Magnetization steps of spins 1/2 on a ring of 20 with second-neighbour bonds

All 20 sites have spin s = 1/2. H = Σ J Sᵢ·Sⱼ over 40 bonds:
J = 3 on 1–3, 1–19, 2–4, 2–20, 3–5, 4–6, 5–7, 6–8, 7–9, 8–10, 9–11, 10–12, 11–13, 12–14, 13–15, 14–16, 15–17, 16–18, 17–19, 18–20
J = 1 on the path 1–2–…–20, 1–20
Bound the lowest energy E(S) of each total spin. With M the total Sᶻ, which M are provably the ground state's in H − hM?

Bounds on E(S) are rounded outwards (lower ones down, upper ones up). Gaps, steps and percentages come from the printed numbers.

The polarized state has E(10) = 20×0.25 + 20×0.75 = 20. A magnon Σ uᵢS⁻ᵢ lowers this by ε if εuᵢ = Σⱼ J sⱼ(uᵢ − uⱼ). Here Σⱼ J sⱼ is 4 on every site, which leads to ε(ε − 2)(ε − 7)²(ε² − 9ε + 61/4)²(ε² − 10ε + 95/4)²(ε⁴ − 13ε³ + (113/2)ε² − (363/4)ε + 601/16)² = 0. The largest ε is 7 (2-fold). Magnons are bosons whose hard cores and SᶻSᶻ repulsion (J > 0) only raise the energy, so E(10 − k) ≥ 20 − 7k, and ε is the saturation field. A mode with this ε has u = 1 on {1,5,9,13,17} and −1 on {3,7,11,15,19}, and 0 elsewhere.

For S = 3, split H − 5M into solvable pieces and their symmetry images, whose minima add up to a lower bound. S(A) sums the spins on the sites A, and a ⊗ b → c gives the sizes of two spins and of their sum. M′ is a piece's own M:
  2.5 S₁·S₃ − 2.5M′ is least at 1/2 ⊗ 1/2 → 0: 2.5×(−0.75) − 2.5×0 = −1.875 [20 images]
  0.25 S(1,2,3)² is least at spin 1/2: 0.25×0.75 = 0.1875 [20 images]
Bonds in several pieces get their full J: 2×0.5 = 1 on 1–2; 2.5 + 0.5 = 3 on 1–3 (and bonds equivalent by symmetry). The pieces' fields total 2×2.5 = 5 on every site. Subtract the squares' s(s+1) terms, 11.25. The sum is −20×1.875 + 20×0.1875 − 11.25 = −45, so at M = S, E(S) ≥ −45 + 5S.

A moment bound minimizes ⟨H⟩ requiring only ⟨O†O⟩ ≥ 0 for spin polynomials O of a given degree (at degree 3, scalars and vectors on connected sites), and that S² acts as S(S+1) in the moments used. From degree 2 it also uses two facts about a sector's lowest state: ⟨[H, Sᵢ·Sⱼ×Sₖ]⟩ = 0, and ⟨[O, [H, O]]⟩ ≥ 0 for O = Σ c Sᵢ·Sⱼ. At S = 3 the sizes are 10 (<0.1 s), 440 (1 s) and 1321 (6 s) moments. Certified bounds on E(S), with the pieces retuned for each S:
S | multiplets | magnons ≥ | pieces ≥ | degree 1 ≥ | degree 2 ≥ | degree 3 ≥ | trial ≤
9 | 19 | 13.000 | 12.750 | −13.501 | 12.834 | 12.999 | 13.000
8 | 170 | 6.000 | 5.500 | −19.801 | 5.386 | 6.006 | 6.139
7 | 950 | −1.000 | −1.750 | −25.401 | −1.450 | −0.723 | −0.329
6 | 3705 | −8.000 | −9.000 | −30.301 | −7.774 | −7.031 | −6.607
5 | 10,659 | −15.000 | −16.250 | −34.501 | −13.509 | −12.732 | −12.002
4 | 23,256 | −22.000 | −23.500 | −38.001 | −18.479 | −17.741 | −17.214
3 | 38,760 | −29.000 | −30.000 | −40.801 | −22.384 | −21.763 | −20.951
2 | 48,450 | −36.000 | −32.500 | −42.901 | −25.088 | −24.753 | −24.505
1 | 41,990 | −43.000 | −32.500 | −44.301 | −26.640 | −26.430 | −25.969
0 | 16,796 | −50.000 | −32.500 | −45.001 | −27.340 | −27.250 | −27.224

Relative to the spectrum's width, about 20 + 27.224 = 47.224, the worst gaps to the trial energies are 48% for magnons (at S = 0), 19% for pieces (at S = 3), 56% for degree 1 (at S = 9), 3.2% for degree 2 (at S = 5) and 1.7% for degree 3 (at S = 3).

M = S is lowest wherever its trial energy − hS is below the lower bound − hS′ of every other spin S′. That proves these steps below saturation:
  M = 0 between h = 0 and −26.43 + 27.224 = 0.794
  M = 2 between h = −24.505 + 26.43 = 1.925 and −21.763 + 24.505 = 2.742
  M = 9 between h = 13 − 6.006 = 6.994 and 20 − 13 = 7
The widest of these, at 1/5 of the full M, spans 12% of the saturation field. The table leaves M = 1, 3, 4, 5, 6, 7 and 8 undecided.